The C2–N3 π bond order in 4-thiouracil from energy bounds alone

4-Thiouracil, C₄H₄N₂OS, is the planar ring NH–C(O)–NH–C(S)–CH–CH, numbered 1 to 6 in that order, with O7 on C2 and S8 on C4. The ring atoms lie on a circle in the yz plane, with z pointing from its centre to N1 and numbers increasing from +z towards +y, and outside bonds are radial. It has N1–C2 = 1.39, C2–N3 = 1.39, N3–C4 = 1.38, C4–C5 = 1.45, C5–C6 = 1.36, C6–N1 = 1.37, C2–O7 = 1.22, C4–S8 = 1.66, N–H = 1.01 and C–H = 1.09 Å. Ĥ is the Coulomb Hamiltonian of 10 π electrons (56 more are frozen) in 8 orbitals: π₁² π₂² π₃² π₄² π₅² of Hartree–Fock (RHF) in cc-pVDZ, and the 3 virtual π combinations closest to the STO-3G space. Its rounded integrals define a finite-basis problem, not the continuum one. Energies are in mEh, with totals counted from E(RHF) = −735.142 Eh. The Fock levels are π₁ −666 (28% on C2), π₂ −538 (37% each on N1 and N3), π₃ −516 (40% on O7), π₄ −391, π₅ −322 (58% on S8), π₆ 137 (35% on C4), π₇ 228 (44% on C2) and π₈ 359 (23% on C5). Percentages are uncertified weights of orbitals on atoms and, below, of vectors in excitations i → a of the RHF determinant (only the largest are listed).

ψ is the lowest of 1176 ¹A′ states (in Cs), and A is the C2–N3 π bond order, ½(u†v + v†u) summed over spin, for their atomic p_x orbitals u and v. Operators are projected on these states. Atomic orbitals are the valence STO-3G functions, projected on the active orbitals and Löwdin-orthogonalized. Enclose ⟨A⟩ in ψ from the concavity of the lowest energy of Ĥ + λA, using a sharp floor under the second level and these trial states, found anew at each λ in fixed orbitals: configuration interaction truncated by excitation rank. Bounds are rounded outwards. Widths are taken from the printed bounds; other table entries, intermediate steps and diagnostics use unrounded values.

As exceptions, the worked example's bounds on ⟨A⟩, its δ, each λ* and ratios quoted in the text come from the printed numbers. The Ritz bound U is rounded up, and Temple's L down.

Shell by shell, RHF gives 2×0.2373 (π₁) + 2×0.0164 (π₂) − 2×0.0514 (π₃) + 2×0.0119 (π₄) − 2×0.0019 (π₅) ≈ 0.425. A's spectrum lies between A₋ = −1 and A₊ = 1. With ψ as a trial state, the lowest ¹A′ level of Ĥ + λ(A − 0.42) obeys E₀(λ) ≤ E₀(0) + λ(⟨A⟩ − 0.42). So ⟨A⟩ is enclosed by a Ritz bound U ≥ E₀(0) and Temple's L = E − σ²/(β − E) ≤ E₀(±λ), where E and σ are a trial state's mean energy and spread. β is the second level (at λ = 0, 79% π₅ → π₆) rounded down, and is proved by an untimed Cholesky factorization after lifting the lowest state. λ is in mEh.

CISDT (466 functions) has U = −57.3. At λ = 200, L = −80.52 − 65.613²/(164 + 80.52) ≈ −98.2, so ⟨A⟩ ≥ 0.42 + (−98.2 + 57.3)/200 ≈ 0.21. At λ = −200, L = −72.00 − 58.143²/(170 + 72.00) ≈ −86.0, so ⟨A⟩ ≤ 0.42 + (−57.3 + 86.0)/200 ≈ 0.57.
λ | E | σ | β | L | ⟨A⟩
−1000 | −325.9 | 70.6 | −135 | −352.1 | ≤ 0.72
−500 | −140.5 | 53.6 | 89 | −153.0 | ≤ 0.62
−200 | −72.0 | 58.1 | 170 | −86.0 | ≤ 0.57
−100 | −60.8 | 60.3 | 185 | −75.6 | ≤ 0.61
−50 | −58.0 | 61.3 | 189 | −73.3 | ≤ 0.74
0 | −57.4 | 62.2 | 190 | −73.0 | –
50 | −59.1 | 62.9 | 189 | −75.1 | ≥ 0.06
100 | −63.4 | 63.7 | 184 | −79.8 | ≥ 0.19
200 | −80.5 | 65.6 | 164 | −98.2 | ≥ 0.21
500 | −211.8 | 87.5 | −2 | −248.3 | ≥ 0.03
1000 | −660.4 | 144 | −508 | −797.0 | ≥ −0.32

Summed over excited states, the uncertified curvature −E₀″(0) is χ = 2×0.124²/316 (62% π₅ → π₇) + 2×0.197²/390 (26% π₃ → π₆) + 2×0.155²/484 (42% π₂ → π₇) + 2×0.180²/530 (20% π₅ → π₈) + … ≈ 0.000936. If the uncertainty δ = U − L(0) = 15.7 and χ stayed constant, ±λ would give a width of 2δ/λ + χλ, which is least, 0.34, at λ* = √(31.4/0.000936) ≈ 180. Of the actual 0.36, rounding aside, about 54% comes from curvature, 39% from the errors of L and the rest from the error of U.

For each trial space, trying round λ in a range set by λ*, the excitation gap and A's spread, and with the width in units of 0.0163, the distance from RHF's 0.4247 to the uncertified true 0.4084:
trial | dimension | ms each | δ | λ* | best λ tried | lower | upper | width
RHF | 1 | <0.1 | 280 | 770 | ±200 | A₋ | A₊ | 120
CISD | 136 | 2 | 19 | 200 | ±200 | 0.16 | 0.62 | 28
CISDT | 466 | 8 | 16 | 180 | ±200 | 0.21 | 0.57 | 22
CISDTQ | 901 | 86 | 0.35 | 27 | ±20 | 0.381 | 0.436 | 3.4
CISDTQ5 | 1126 | 130 | 0.21 | 21 | ±20 | 0.388 | 0.429 | 2.5

From CISDT to CISDTQ5, δ shrinks 76-fold and the width 8.8-fold. Of the uncertified shift, −0.0163, changes of occupation (chiefly π₃ −0.035, π₄ −0.036, π₅ −0.044, π₆ +0.061 and π₇ +0.049) supply −0.0108. The other −0.0055 is off-diagonal, A_pq times the density matrix, with its largest terms from π₃–π₇ (2×0.0760×(−0.0384) ≈ −0.0058), π₁–π₇ (2×0.109×0.0245 ≈ 0.0053) and π₂–π₇ (2×0.198×(−0.00974) ≈ −0.0039).